The hyperfine ground state of a manganese ion with 15 nuclei

A spin 5/2, S₁, has H = Σ A S₁·I (model values, MHz) with 4 × ¹H (I = 1/2, A = 12), 6 × ¹⁹F (I = 1/2, A = 3), 2 × ¹⁴N (I = 1, A = 2), 2 × ³⁵Cl (I = 3/2, A = −6) and 1 × ⁵⁵Mn (I = 5/2, A = −30). Bound the lowest energy E₀.

Bounds are rounded outwards (lower ones down, upper ones up), term by term in the sums for δ. Errors come from the printed bounds.

E₀ is at least the sum of the minima of H's parts, and for spins a ≤ b a dot product lies between −a(b+1) and ab. Nucleus by nucleus, E₀ ≥ −4×12×(1/2)×(5/2 + 1) − 6×3×(1/2)×(5/2 + 1) − 2×2×1×(5/2 + 1) − 2×6×(5/2)×(3/2) − 30×(5/2)×(5/2) = −362.

Call the groups' total spins S₂ to S₆. A star of bonds has no sign problem, so by Perron–Frobenius the ground state has each at its largest size, K = 4×1/2 = 2 for S₂, 6×1/2 = 3 for S₃, 2×1 = 2 for S₄, 2×3/2 = 3 for S₅ and 5/2 for S₆. Lieb–Mattis gives its total spin, S = |2 + 3 + 2 − 3 − 5/2 − 5/2| = 1. The collinear state gives E₀ ≤ −(5/2)×(12×2 + 3×3 + 2×2 + 6×3 + 30×5/2) = −325, and group by group E₀ ≥ −12×2×(5/2 + 1) − 3×(5/2)×(3 + 1) − 2×2×(5/2 + 1) − 6×(5/2)×3 − 30×(5/2)×(5/2) = −360.5.

Slice the couplings into nested layers, each with one coupling to a sum of spins S(…):
  9 S₁·S₂ ≥ −9×2×(5/2 + 1) = −63
  S₁·S(2,3) ≥ −1×(5/2)×(5 + 1) = −15
  2 S₁·S(2,3,4) ≥ −2×(5/2)×(7 + 1) = −40
  −6 S₁·S₅ ≥ −6×(5/2)×3 = −45
  −30 S₁·S₆ ≥ −30×(5/2)×(5/2) = −187.5
So E₀ ≥ −350.5.

The negative couplings give at least −232.5, and the positive ones can be treated better. Split S₁ into 5 spins 1/2, and minimize each alone. For spin 1/2 and A > 0 the ground state has every group up and the central spin down, mixed with single flip-flops. Its energy is −ΣAK/2 − δ, where the secular equation reads δ = Σ A²K/(2ΣAK + 2δ − A). Here 2ΣAK = 74 and A²K = 12²×2 = 288, 3²×3 = 27, 2²×2 = 8. The right side falls with δ, so upper and lower bounds alternate, starting from half the largest A:
  δ ≤ 6 gives δ ≥ 288/74 + 27/83 + 8/84 ≥ 3.891 + 0.325 + 0.095 = 4.311
  δ ≥ 4.311 gives δ ≤ 288/70.622 + 27/79.622 + 8/80.622 ≤ 4.079 + 0.34 + 0.1 = 4.519
  δ ≤ 4.519 gives δ ≥ 288/71.038 + 27/80.038 + 8/81.038 ≥ 4.0541 + 0.3373 + 0.0987 = 4.4901
  δ ≥ 4.4901 gives δ ≤ 288/70.9802 + 27/79.9802 + 8/80.9802 ≤ 4.0575 + 0.3376 + 0.0988 = 4.4939
So E₀ ≥ −232.5 − 5×(74/4 + 4.4939) = −347.4695.

From above, couple spins of sizes a and b to c (a ⊗ b → c), step by step. In a coupled state Sᵢ acts as gᵢS(X) (projection theorem), with g = 1 at first. Joining X to Y adds the energy G times the product S(X)·S(Y), where G = Σ A gᵢgⱼ over the bonds between them:
  Align S(1,5,6) to 8: g = 5/16 for spin 5/2 and 3/8 for spin 3, inner bonds −6×7.5 − 30×6.25 = −232.5.
  Align S(2,3,4) to 7: g = 2/7 for spin 2 and 3/7 for spin 3.
  S(1,5,6) with S(2,3,4), 8 ⊗ 7 → 1: product (2 − 72 − 56)/2 = −63, G = 12×(2/7)×(5/16) + 3×(5/16)×(3/7) + 2×(2/7)×(5/16) = 185/112, energy −104.0625.
So E₀ ≤ −232.5 − 104.0625 = −336.5625, with S = 1.

Diagonalizing 3946 states certifies −338.72 ≤ E₀ ≤ −338.71 MHz. Measured from the upper end, and relative to the 13.71 that it gains below the collinear state, the errors are 170% for nuclei, 159% for groups, 86% for layers, 64% for δ and 16% for the coupled state. At total Sᶻ = 1, ⟨Sᶻ⟩ ≈ 1.312 for S₁, −0.970 for S₂, −1.493 for S₃, −0.997 for S₄, 1.788 for S₅ and 1.361 for S₆, which add up to it apart from rounding.